Partition function of an Ising ferromagnet on a 3×4 patch of the triangular lattice

Spins σ = ±1 on sites a to l have H = −ΣJσσ′ over 23 bonds.
J = 1: ab, ae, af, bc, bf, bg, cd, cg, ch, dh, ef, ei, ej, fg, fj, fk, gh, gk, gl, hl, ij, jk, kl
Bound ln Z at kT = 3.

Bounds are rounded outwards (lower ones down, upper ones up), and the gaps between them come from the printed numbers.

As a trial state, keep only the tree af, bf, ch, dh, ef, ej, fg, gh, gk, gl, ij. Correlations multiply along it, with t = tanh(1/3) = 0.3215, so the other bonds' J⟨σσ⟩ are: ab via f, t²; ae via f, t²; bc via fgh, t⁴; bg via f, t²; cd via h, t²; cg via h, t²; ei via j, t²; fj via e, t²; fk via g, t²; hl via g, t²; jk via efg, t⁴; kl via g, t². Gibbs–Bogoliubov adds (10t² + 2t⁴)/T to 12 ln 2 + 11 ln cosh(1/3), so ln Z ≥ 9.269. Retuning the tree's correlations gives 9.769, with fg moving most, to 0.80.

If a random tree contains each bond with probability ρ, then H is the mean of tree models with couplings J/ρ, and convexity bounds ln Z from above. With the three trees
ab, af, bc, bg, cd, ch, ef, fj, gk, ij, kl
af, bf, cd, dh, ei, ej, fg, fk, gl, hl, jk
ab, ae, bg, cg, dh, ei, ej, fg, gh, gk, gl
equally likely, ln Z ≤ 12 ln 2 + (20/3) ln cosh(1/2) + (13/3) ln cosh(1) ≤ 10.999. Over all 76,987 spanning trees, ρ is the effective resistance: it runs from 179/461 on fg to about 0.61 on cd. The unrounded values give 10.839.

Any n sites can hold Σρ ≤ n − 1, and within that limit the best ρ evens out |J|/ρ. Taking the densest part each time, and then contracting it, gives the bonds among a, b, c, e, f, g, h, j, k, l, with Σ|J| = 19 for nine tree bonds; then cd, dh, ei, ij, with Σ|J| = 4 for two tree bonds. So ln Z ≤ 12 ln 2 + 9 ln cosh(19/27) + 2 ln cosh(2/3) ≤ 10.799, whatever the signs.

Splitting Z by the relative signs of some spins merges them into one, which feels the sum of their fields. Each line bounds one branch's ln Z with its own best ρ, after any constant ΣJσσ′/T among the merged spins.
f = g: field a + 2b + c + e + h + j + 2k + l; 1/3 + 11 ln 2 + 8 ln cosh(3/4) + 2 ln cosh(2/3) ≤ 10.4391
f = −g: field a − c + e − h + j − l; −1/3 + 11 ln 2 + 10 ln cosh(3/5) ≤ 8.9927
f = g = e: field 2a + 2b + c + h + i + 2j + 2k + l; 2/3 + 10 ln 2 + 4 ln cosh(5/6) + 3 ln cosh(7/9) + 2 ln cosh(2/3) ≤ 10.095
f = g = −e: field 2b + c + h − i + 2k + l; 10 ln 2 + 5 ln cosh(11/15) + ln cosh(2/3) + 2 ln cosh(1/2) + ln cosh(1/3) ≤ 8.673
f = −g = e: field 2a − c − h + i + 2j − l; 10 ln 2 + 3 ln cosh(2/3) + 6 ln cosh(11/18) ≤ 8.611
f = −g = −e: field −c − h − i − l; −2/3 + 10 ln 2 + 4 ln cosh(7/12) + 3 ln cosh(4/9) + 2 ln cosh(1/3) ≤ 7.307
f = g = e = h: field 2a + 2b + 2c + d + i + 2j + 2k + 2l; 1 + 9 ln 2 + 6 ln cosh(8/9) + 2 ln cosh(2/3) ≤ 9.7647
f = g = e = −h: field 2a + 2b − d + i + 2j + 2k; 1/3 + 9 ln 2 + 4 ln cosh(5/6) + ln cosh(2/3) + 2 ln cosh(1/2) + ln cosh(1/3) ≤ 8.3268
f = g = −e = h: field 2b + 2c + d − i + 2k + 2l; 1/3 + 9 ln 2 + 4 ln cosh(5/6) + ln cosh(2/3) + 2 ln cosh(1/2) + ln cosh(1/3) ≤ 8.3268
f = g = −e = −h: field 2b − d − i + 2k; −1/3 + 9 ln 2 + 2 ln cosh(2/3) + 4 ln cosh(1/2) + 2 ln cosh(1/3) ≤ 6.9096
f = −g = e = h: field 2a + d + i + 2j; −1/3 + 9 ln 2 + 3 ln cosh(2/3) + 3 ln cosh(4/9) + 2 ln cosh(1/3) ≤ 6.9236
f = −g = e = −h: field 2a − 2c − d + i + 2j − 2l; 1/3 + 9 ln 2 + 8 ln cosh(2/3) ≤ 8.2316
f = −g = −e = h: field d − i; −1 + 9 ln 2 + 8 ln cosh(1/3) ≤ 5.6748
f = −g = −e = −h: field −2c − d − i − 2l; −1/3 + 9 ln 2 + 3 ln cosh(2/3) + 3 ln cosh(4/9) + 2 ln cosh(1/3) ≤ 6.9236
The table sums Z over these branches and those of further splits, giving each its own retuned tree for the lower bound. The spins are picked greedily for the upper bound, in an untimed search. Gaps are relative to ln Z − 12 ln 2, which by enumeration is 1.835.
spins merged | ln Z ≥ | ln Z ≤ | gap | time
fg | 9.907 | 10.651 | 41% | 0.1 s
fge | 9.980 | 10.520 | 29% | 0.2 s
fgeh | 10.062 | 10.397 | 18% | 0.3 s
fgehb | 10.082 | 10.315 | 13% | 0.5 s
fgehbk | 10.103 | 10.234 | 7.1% | 0.7 s
fgehbkc | 10.128 | 10.194 | 3.6% | 1 s
fgehbkci | 10.152 | 10.153 | 0.054% | 0.2 s

Of twelve rings of 3 bonds, none is frustrated; of 13 rings of 4 bonds, none is frustrated. Enumeration gives the levels −23 (×2), −19 (×4), −17 (×4), −15 (×26), … and ln Z = 10.153. Bethe's choice ρ = 1 gives 9.573, which the bounds already show to be too low. At other temperatures, without branching, ln Z is bounded as follows.
T | tree ≥ | exact | reweighted ≤
12 | 8.36 | 8.41 | 8.49
6 | 8.53 | 8.70 | 8.98
3/2 | 16.23 | 16.27 | 16.69
3/4 | 31.37 | 31.37 | 31.41